He⁺ in a hard sphere with a cubic field and a magnetic field

In atomic units and without spin, H = ½(p + A)² − 2/r + 0.03(x⁴ + y⁴ + z⁴ − 3x²y² − 3y²z² − 3z²x²), with A = 0.2(−y, x, 0), in the continuum ball r < 3, with ψ = 0 at its wall. Enclose E, the lowest level with L_z ≡ 0 mod 4 and odd parity in z. Levels are counted within that sector.

Bounds are rounded outwards (lower ones and floors down, upper ones up). Gaps come from the printed numbers.

Split off U = 0.03(x⁴ + y⁴ + z⁴ − 3x²y² − 3y²z² − 3z²x²) + 0.02(x² + y²), which is at least −1.62 in the ball. The rest, including 0.2L_z, separates, and local energies bound its first levels:
level | orbital (m) | at least | with U = −1.62
1 | 2p (0) | −0.223 | −1.843
2 | 4f (0) | 1.686 | 0.066
3 | 3p (0) | 1.686 | 0.066
4 | 6h (−4) | 3.131 | 1.511
5 | 6h (0) | 3.931 | 2.311

Try f = r(3 − r)Y(1, 0), where Y(ℓ, m) are normalized spherical harmonics with Condon–Shortley signs.
  (x⁴ + y⁴ + z⁴ − 3x²y² − 3y²z² − 3z²x²)Y(1, 0) = r⁴[(4√21/63)Y(3, 0) + (√2310/462)Y(5, 4) + (5√33/99)Y(5, 0) + (√2310/462)Y(5, −4)], and ⟨r⁴⟩ = 189/11.
  (x² + y²)Y(1, 0) = r²[(2/5)Y(1, 0) − (2√21/35)Y(3, 0)], and ⟨r²⟩ = 15/4.
With ⟨½p²⟩ = 7/6 and ⟨1/r⟩ = 7/12, E ≤ 7/6 − 7/6 + 0.03 ≤ 0.030, and the variance is 0.7904. Temple's bound E ≥ ⟨H⟩ − variance/(ρ − ⟨H⟩) needs a floor ρ under level 2 but above ⟨H⟩, and 0.066 is one.

To raise it, replace U by sU − 1.62(1 − s), so that every level rises with s. A floor ρ for one level then stays valid at larger s. There, each negative root of (H − ρ)v = μ(H − ρ)²v in a basis gives a floor ρ + 1/μ for one of the levels below (Lehmann). With 144 polynomials, and each s chosen beforehand from their Ritz values:
s | floor used | new floors, from level 1 | seconds, given the matrices
0.45 | 2.311 for level 5 | −1.106, 0.766, 0.892, 2.216 | 0.006
1 | 2.216 for level 4 | −0.211, 1.612, 1.888 | 0.005
With ρ = 1.612 as the floor for level 2, the single function f gives E ≥ 0.0300 − 0.7904/1.582 ≥ −0.47. Four orthogonal functions, each normalized, do better:
function | row of H | row of H² | coefficient
r(3 − r)Y(1, 0) | 0.0300, 0.7025, 0.1662, 0.1955 | 0.7913, 2.8487, 0.6479, 1.2952 | 50
r(3 − r)(r − 15/8)Y(1, 0) | 0.7025, 2.1618, 0.1703, 0.2272 | 2.8487, 12.8413, 1.4229, 2.6460 | −10
r³(3 − r)Y(3, 0) | 0.1662, 0.1703, 2.3499, 0.1442 | 0.6479, 1.4229, 11.1221, 1.5218 | −1
r⁵(3 − r)Y(5, 0) | 0.1955, 0.2272, 0.1442, 5.2352 | 1.2952, 2.6460, 1.5218, 50.0172 | −1
That mixture has ⟨H⟩ ≈ −431.6665/2602 ≈ −0.1659, ⟨H²⟩ ≈ 364.9309/2602 ≈ 0.1403 and variance 0.113, so −0.230 ≤ E ≤ −0.165.

Lehmann's lower bound is Temple's for the best mixture. Here it and Ritz's upper bound use polynomials in r, x, y and z that vanish at the wall, and Δ ≈ 1.82 is the distance to level 2.
degree | functions | Lehmann from 0.066 | Lehmann from 1.612 | Ritz | gap/Δ | seconds, given the matrices
2 | 1 | −22 | −0.47 | 0.04 | 0.28 | 0.002
3 | 2 | −0.70 | −0.234 | −0.180 | 0.030 | 0.002
4 | 4 | −0.33 | −0.219 | −0.204 | 0.0082 | 0.002
5 | 6 | −0.279 | −0.2141 | −0.2062 | 0.0043 | 0.002
6 | 11 | −0.249 | −0.2125 | −0.2097 | 0.0015 | 0.003
8 | 24 | −0.21144 | −0.210787 | −0.210735 | 2.9e-5 | 0.003
10 | 45 | −0.21092 | −0.210768 | −0.210746 | 1.2e-5 | 0.004
12 | 76 | −0.2107502 | −0.21074881 | −0.21074857 | 1.3e-7 | 0.005

The best function has ⟨x⁴ + y⁴ + z⁴ − 3x²y² − 3y²z² − 3z²x²⟩ ≈ −0.676 (f has 0) and ⟨x² + y²⟩ ≈ 1.13 (f has 1.50), and its largest weights are 0.99659 on Y(1, 0), 0.00237 on Y(3, 0), 7.3e-4 on Y(5, 0), 2.1e-4 on Y(5, −4) and 9.6e-5 on Y(5, 4) (uncertified).

Scaling the applied fields:
factor | steps in s | level 2's floor before | after | lower | upper
0.1 | 0 | 1.524 | 1.524 | −0.22213 | −0.22212
0.3 | 1 | 1.200 | 1.658 | −0.22134 | −0.22133
0.7 | 1 | 0.552 | 1.629 | −0.21692 | −0.21691
1 | 2 | 0.066 | 1.612 | −0.21075 | −0.21074
1.3 | 3 | −0.420 | 1.499 | −0.20185 | −0.20184